Covering a molecule with small reduced density matrices: 6 electrons in 8 orbitals of TiH₃⁻

TiH₃⁻, trigonal planar at the metal. It lies in the xz plane. Bond lengths in Å: Ti–H2, Ti–H3, Ti–H4 1.73. We keep 6 electrons in 8 delocalized RHF/def2-SVP orbitals, named by their main parts, and freeze the other 20. Filled in the mean field: 1 = σ(Ti–H2) + σ(Ti–H4), 2 = σ(Ti–H2) − σ(Ti–H4), 3 = sd(Ti). Empty: 4 = dxy(Ti), 5 = dyz(Ti), 6 = d(Ti), 7 = dxz(Ti), 8 = s(Ti) − s(H2) − s(H3) − s(H4).

H = Σ h_pq E_pq + ½ Σ (pq|rs)(E_pq E_rs − δ_qr E_ps), where E_pq = a_p†a_q + b_p†b_q, and a and b annihilate up and down electrons. Our bounds are for this finite model, defined by these rounded integrals, with h_pq = h_qp, (pq|rs) = (qp|rs) = (rs|pq) and all others zero. Repulsion integrals under 10 were replaced by their mean field. All energies are in millihartree.
h11 = −1740, h22 = −1691, h33 = −1708, h44 = −1852, h55 = −1873, h66 = −1795, h77 = −1798, h88 = −1097, h13 = 100, h16 = −46, h17 = −80, h18 = 15, h26 = −144, h27 = 83, h37 = −11, h38 = 226, h67 = −10, h78 = −35
(11|11) = 364, (11|22) = 367, (11|33) = 300, (11|44) = 325, (11|55) = 331, (11|66) = 339, (11|77) = 338, (11|88) = 295, (22|22) = 373, (22|33) = 283, (22|44) = 307, (22|55) = 312, (22|66) = 324, (22|77) = 321, (22|88) = 292, (33|33) = 497, (33|44) = 528, (33|55) = 528, (33|66) = 499, (33|77) = 499, (33|88) = 316, (44|44) = 635, (44|55) = 587, (44|66) = 578, (44|77) = 579, (44|88) = 341, (55|55) = 635, (55|66) = 579, (55|77) = 578, (55|88) = 341, (66|66) = 619, (66|77) = 591, (66|88) = 343, (77|77) = 619, (77|88) = 343, (88|88) = 295
(12|12) = 170, (13|13) = 19, (16|16) = 18, (17|17) = 20, (18|18) = 44, (26|26) = 25, (27|27) = 14, (28|28) = 45, (34|34) = 17, (35|35) = 17, (36|36) = 19, (37|37) = 19, (38|38) = 40, (45|45) = 24, (46|46) = 23, (47|47) = 23, (56|56) = 23, (57|57) = 23, (67|67) = 14, (68|68) = 16, (78|78) = 16
(11|13) = −13, (11|18) = −42, (11|38) = −40, (11|78) = 15, (22|18) = −52, (22|38) = −34, (22|78) = 15, (33|13) = −68, (33|16) = 18, (33|17) = 32, (33|18) = 41, (33|26) = 56, (33|27) = −32, (33|38) = −93, (44|13) = −77, (44|16) = 18, (44|17) = 39, (44|18) = 46, (44|26) = 71, (44|27) = −39, (44|36) = 13, (44|38) = −109, (55|13) = −77, (55|16) = 28, (55|17) = 41, (55|18) = 46, (55|26) = 68, (55|27) = −41, (55|38) = −109, (66|13) = −73, (66|16) = 24, (66|17) = 40, (66|18) = 36, (66|26) = 73, (66|27) = −41, (66|38) = −105, (77|13) = −73, (77|16) = 23, (77|17) = 42, (77|18) = 38, (77|26) = 71, (77|27) = −42, (77|38) = −105, (88|13) = −24, (88|18) = −12, (88|26) = 11, (88|38) = −41
(12|16) = −32, (12|17) = 18, (12|23) = 19, (12|26) = −10, (12|27) = −17, (12|28) = −74, (12|36) = −10, (12|68) = 26, (12|78) = −15, (13|17) = −11, (13|18) = −15, (13|26) = −16, (13|38) = 25, (16|28) = 18, (17|18) = 14, (17|28) = −11, (17|38) = −10, (18|26) = 24, (18|27) = −14, (18|38) = −10, (26|27) = −10, (26|38) = −17, (27|28) = 11, (27|38) = 10, (28|68) = −15, (36|68) = −10, (46|57) = −10, (47|56) = 10

We want to raise a lower bound on the energy E of the lowest singlet by treating small clusters of orbitals exactly. Which clusters should they be, and how much does it matter that they agree where they overlap? The variational 2-RDM (two-electron reduced density matrix) lower bound, or bootstrap, is a semidefinite program. Its unknowns are the one- and two-body moments (expectation values), and it minimizes ⟨H⟩ under conditions that the true state meets. The moments that it finds, the minimizer, need not be those of any state. They can be taken real, and averaged over spin rotations and the changes of orbitals' signs that leave H unchanged. We start with the sum rules ⟨N⟩ = 6, ⟨E_pq N⟩ = 6⟨E_pq⟩ and ⟨S²⟩ = 0, and with ⟨O†O⟩ ≥ 0 for every O that removes two electrons (the P condition), adds two (Q) or moves one (G). At each step we try several further conditions, and keep the cheapest that gains at least three quarters as much as the best.

For orbital 1, say, α1 = a1†a1, β1 = b1†b1, α1′ = 1 − α1, n1 = E11, m1 = 2 − n1, S1 is its spin, and s1 and d1 project on single and double occupation. A configuration lists the number of electrons in each orbital. The upper bound comes from a truncated configuration-interaction (CI) trial state, here multireference CISD (up to two electrons moved from 22200000 or 22002000), at −5642.521. Its main configurations, with their weights rounded down, are 22200000 92.8%, 22002000 2.8%, 22020000 1.7%, 21100101 0.34%, 22000020 0.23%, 22000200 0.20%. We build several such states with the help of full CI, which is affordable here, and pick one with a small error. Full CI also guides the search, by showing how much is left to gain. Numbers are computed in floating point unless they are called proved. Proved bounds are rounded outwards. Unproved energies and gains can be off by 1 in their last digit, as we round them so that they add up. Working uses the printed numbers, an expectation value given without working uses the unrounded moments, and a 0 may be a small number rounded.

Step 1. P, Q and G give −5647.592, which leaves a gap of 5.071. We show a few of the moments, rounded, in units of 10⁻⁴. We mostly pick ones that differ a lot from the trial state's, or that a test below depends on.
moment | meaning | trial state | minimizer
d8 | orbital 8 doubly occupied | 39 | 77
m3 | holes in sd(Ti) | 1152 | 1485
n4 | electrons in dxy(Ti) | 372 | 587
n6n8 | electrons in d(Ti) times electrons in orbital 8 | 55 | 172
S3·S8 | spin correlation of sd(Ti) and orbital 8 | −49 | −73
E83² | a pair from sd(Ti) to orbital 8 | −730 | −1088
E86² | a pair from d(Ti) to orbital 8 | 65 | 94
Against the trial state, the minimizer changes the terms of H that move no electrons by +8.05. Among the others, it saves most on moving a pair from sd(Ti) to orbital 8 (−1.44), then a pair from orbital 2 to orbital 8 (−1.36), then two electrons from orbitals 1 and 2 to d(Ti) and orbital 8 (−1.29).
With K = n4 + n5 + n6 + n7 + n8 electrons excited, ⟨K(K − 1)⟩/⟨K⟩ would be 1 for double excitations alone. It is 0.99 in the trial state and 1.27 in the minimizer, whose excitations come in larger bunches.

Erdahl's T1 condition is ⟨O†O + OO†⟩ ≥ 0 for any sum O of products of three annihilators. The three-body terms cancel. T2 is like T1, but for products of a creator followed by two annihilators. The negative eigenvalues of the whole T1 matrix, over spin orbitals, add up to −1001 in those units, with most weight on products of the orbitals 238 (13%), 128 (13%), 268 (6%) and 267 (5%). Those of T2 add up to −5886, led by 3†18 (3%), 7†28 (3%), 8†38 (3%) and 8†67 (3%).

To find the numbered tests, we scan thousands of simple inequalities at the minimizer, and pick a few that it breaks, favouring short ones with a large estimated gain.

(1) An orbital that is empty or doubly occupied acts as a spin ½ (Anderson's pseudospin), which adding a pair flips. W = ¼[(n6 − 1)(n8 − 1) + (E68² + E86²)] is a product of the pseudospins of d(Ti) and orbital 8. It is ¼ or −¾ if neither is singly occupied, and otherwise 0. So W ≤ ¼(1 − s6).
⟨¼(1 − s6) − W⟩ = ⟨¼ n8 + ½ d6 − ¼ n6n8 − ½ E86²⟩ = ¼(230) + ½(39) − ¼(172) − ½(94) = −13, which is impossible. The trial state gives 14.4.

(2) The spin of sd(Ti) can couple to orbital 8 only while that holds one electron, and S3·S8 is −¾ in a singlet and ¼ in a triplet. So S3·S8 ≥ −¾ s8.
⟨¾ s8 + S3·S8⟩ = ¾(75) + (−73) = −16.75, which is impossible. The trial state gives 28.2.

We can ask that a few orbitals have a positive reduced density matrix, with only the electron numbers and spins that the other orbitals can complete. Its higher moments are new unknowns, shared with any other condition on those orbitals.
A condition's cost is its number of Lagrange multipliers: one for an equation or inequality, and r(r + 1)/2 for each spin block with r rows, which makes 6304 for P, Q and G. Its least eigenvalue is that of its matrix at the current minimizer, in the moments' units, with a row for each distinct product of operators. Its gain is the rise in the bound when we add it and solve again. A density matrix has a row for each allowed state. Higher moments are chosen to make the least eigenvalue as large as possible, even where kept conditions share them.
We rank the small sets of orbitals by an estimate of their gain, and try the leading ones and a few others. Once we have kept two sets of four orbitals, we rank only sets of three, and try a set of four only if a test points to it or it was a runner-up in the last step.
condition | cost | least eigenvalue | gain
density matrix of {3,8} | 15 | −2.9 | 0.085
density matrix of {6,8} | 15 | −6.9 | 0.070
density matrix of {1,3,8} | 105 | −2.3 | 0.485
density matrix of {1,5,6} | 105 | −0.03 | 0.001
density matrix of {3,6,8} | 105 | −2.3 | 0.246
density matrix of {6,7,8} | 105 | −3.3 | 0.447
density matrix of {1,2,3,8} | 902 | −1.1 | 2.202
density matrix of {2,6,7,8} | 902 | −1.2 | 0.910
We keep the density matrix of {1,2,3,8}, and the gap falls to 2.869.

T2′ extends T2 by letting each of its two squares add its own single annihilators, on any of the same orbitals, to O. Braces limit O to some orbitals. Doublet or quartet limits O to that spin. An independent density matrix keeps its higher moments to itself, which matters only if it has two or more orbitals in common with another. Three-positivity is ⟨O†O⟩ ≥ 0 for every O with terms of degree one and three, with the three-body moments as new unknowns.
How much of that density matrix was needed? Each of these follows from it, and is tried in its place.
condition | cost | least eigenvalue | gain | part of its gain
T1 on {1,2,3,8} | 220 | −25 | 0.457 | 21%
quartet T2 on {1,2,3,8} | 300 | −30 | 0.387 | 18%
density matrices of {1,2,3}, {1,2,8}, {1,3,8} and {2,3,8} | 420 | −2.3 | 0.632 | 29%
independent density matrices of {1,2,3}, {1,2,8}, {1,3,8} and {2,3,8} | 420 | – | 0.601 | 27%
T2′ on {1,2,3,8} | 2928 | −47 | 1.399 | 64%
T1 on {1,2,3,8} plus T2′ on {1,2,3,8} | 3148 | – | 1.422 | 65%
three-positivity on {1,2,3,8} | 5732 | −47 | 1.927 | 88%

Step 2.
moment | meaning | trial state | minimizer
m3 | holes in sd(Ti) | 1152 | 1460
n4 | electrons in dxy(Ti) | 372 | 588
m1n7 | holes in orbital 1 times electrons in dxz(Ti) | 49 | 119
m3n7 | holes in sd(Ti) times electrons in dxz(Ti) | 125 | 159
E31 | an electron from orbital 1 to sd(Ti) | 241 | 294
⟨K(K − 1)⟩/⟨K⟩ is 1.20, against 0.99 in the trial state.

(3) This tests the amplitude for moving an electron from d(Ti) to dxz(Ti) with the T1 operators u = a1a3a7 and v = a1a3a6, writing (u,v) for ⟨u†v + vu†⟩.
(u,u) = ⟨α1α3α7 + α1′α3′α7′⟩ = ⟨½ n7 + ¼ m1m3 − ¼ m1n7 − ¼ m3n7 + ⅓ S1·S3 + ⅓ S1·S7 + ⅓ S3·S7⟩ = ½(139) + ¼(119) − ¼(119) − ¼(159) + ⅓(−39) + ⅓(−18) + ⅓(−1) ≈ 10.4
(v,v) = ⟨α1α3α6 + α1′α3′α6′⟩ = ⟨½ n6 + ¼ m1m3 − ¼ m1n6 − ¼ m3n6 + ⅓ S1·S3 + ⅓ S1·S6 + ⅓ S3·S6⟩ = ½(168) + ¼(119) − ¼(78) − ¼(187) + ⅓(−39) + ⅓(−3) + ⅓(4) ≈ 35
(u,v) = ⟨a7†a6 − a7†a6α1′ − a7†a6α3′⟩ = ⟨½ E76 − ⅙ E76m1 − ⅙ E76m3 − ⅙ E71E16 − ⅙ E73E36⟩ = ½(−52) − ⅙(20) − ⅙(−32) − ⅙(23) − ⅙(−8) = −26.5
For O = 3u + 2v, (O,O) = 9(10.4) + 4(35) + 12(−26.5) ≈ −84, which is impossible. The trial state gives 32.

condition | cost | least eigenvalue | gain if independent | gain
density matrix of {1,4,6} | 105 | 0.18 | – | 0.000
density matrix of {1,6,7} | 105 | −0.12 | – | 0.004
density matrix of {2,7,8} | 105 | −0.98 | 0.021 | 0.024
density matrix of {6,7,8} | 105 | −0.63 | – | 0.011
density matrix of {1,2,6,7} | 902 | −0.49 | 0.242 | 0.278
density matrix of {1,3,6,7} | 902 | −0.36 | 0.124 | 0.147
density matrix of {2,6,7,8} | 902 | −0.47 | 0.324 | 0.476
We keep the density matrix of {2,6,7,8}, and the gap falls to 2.393.

Step 3.
moment | meaning | trial state | minimizer
m3 | holes in sd(Ti) | 1152 | 1447
n4 | electrons in dxy(Ti) | 372 | 586
m3n4 | holes in sd(Ti) times electrons in dxy(Ti) | 724 | 1120
E31 | an electron from orbital 1 to sd(Ti) | 241 | 295
E43² | a pair from sd(Ti) to dxy(Ti) | −2557 | −3131
⟨K(K − 1)⟩/⟨K⟩ is 1.16, against 0.99 in the trial state.

The negative eigenvalues of T1 add up to −301, led by 178 (11%), 128 (7%), 136 (7%) and 278 (6%). Those of T2 add up to −2314, led by 3†28 (2%), 1†28 (2%), 2†18 (2%) and 2†17 (2%).

condition | cost | least eigenvalue | gain if independent | gain
density matrix of {1,3,5} | 105 | −0.04 | 0.001 | 0.001
density matrix of {1,4,5} | 105 | 0 | – | 0.000
density matrix of {3,4,5} | 105 | −0.05 | – | 0.001
density matrix of {3,5,8} | 105 | −0.16 | 0.004 | 0.004
density matrix of {1,2,6,7} | 902 | −0.26 | 0.087 | 0.139
density matrix of {1,3,6,7} | 902 | −0.27 | 0.085 | 0.096
We keep the density matrix of {1,2,6,7}, and the gap falls to 2.254.

In one more step we solve with 5 conditions, but the one that we would keep narrows the gap by only 4%. We stop without it.

These three additions cost 2706. Leaving out each addition in turn would lose 1.773, 0.337 and 0.139. For comparison, P, Q and G would leave 2.794 with all of T1 at a cost of 15792, or 0.744 with all of T2′ at a cost of 164856.

For the conditions that we kept, the Lagrange multipliers write H as a constant plus terms with nonnegative expectation values (a sum-of-squares certificate, too long to print). Rounding them and the trial state, checking in exact arithmetic and rounding the result outwards proves −5644.776 ≤ E ≤ −5642.520.
Evaluating the certificate in the trial state shows where the remaining gap is, rounded so as to add up: 0.279 in P, 0.319 in Q, 1.067 in G, 0.365 in the density matrix of {1,2,3,8}, 0.148 in the density matrix of {2,6,7,8} and 0.076 in the density matrix of {1,2,6,7}. Full CI gives −5643.100, so 0.579 of the gap is the trial state's own error.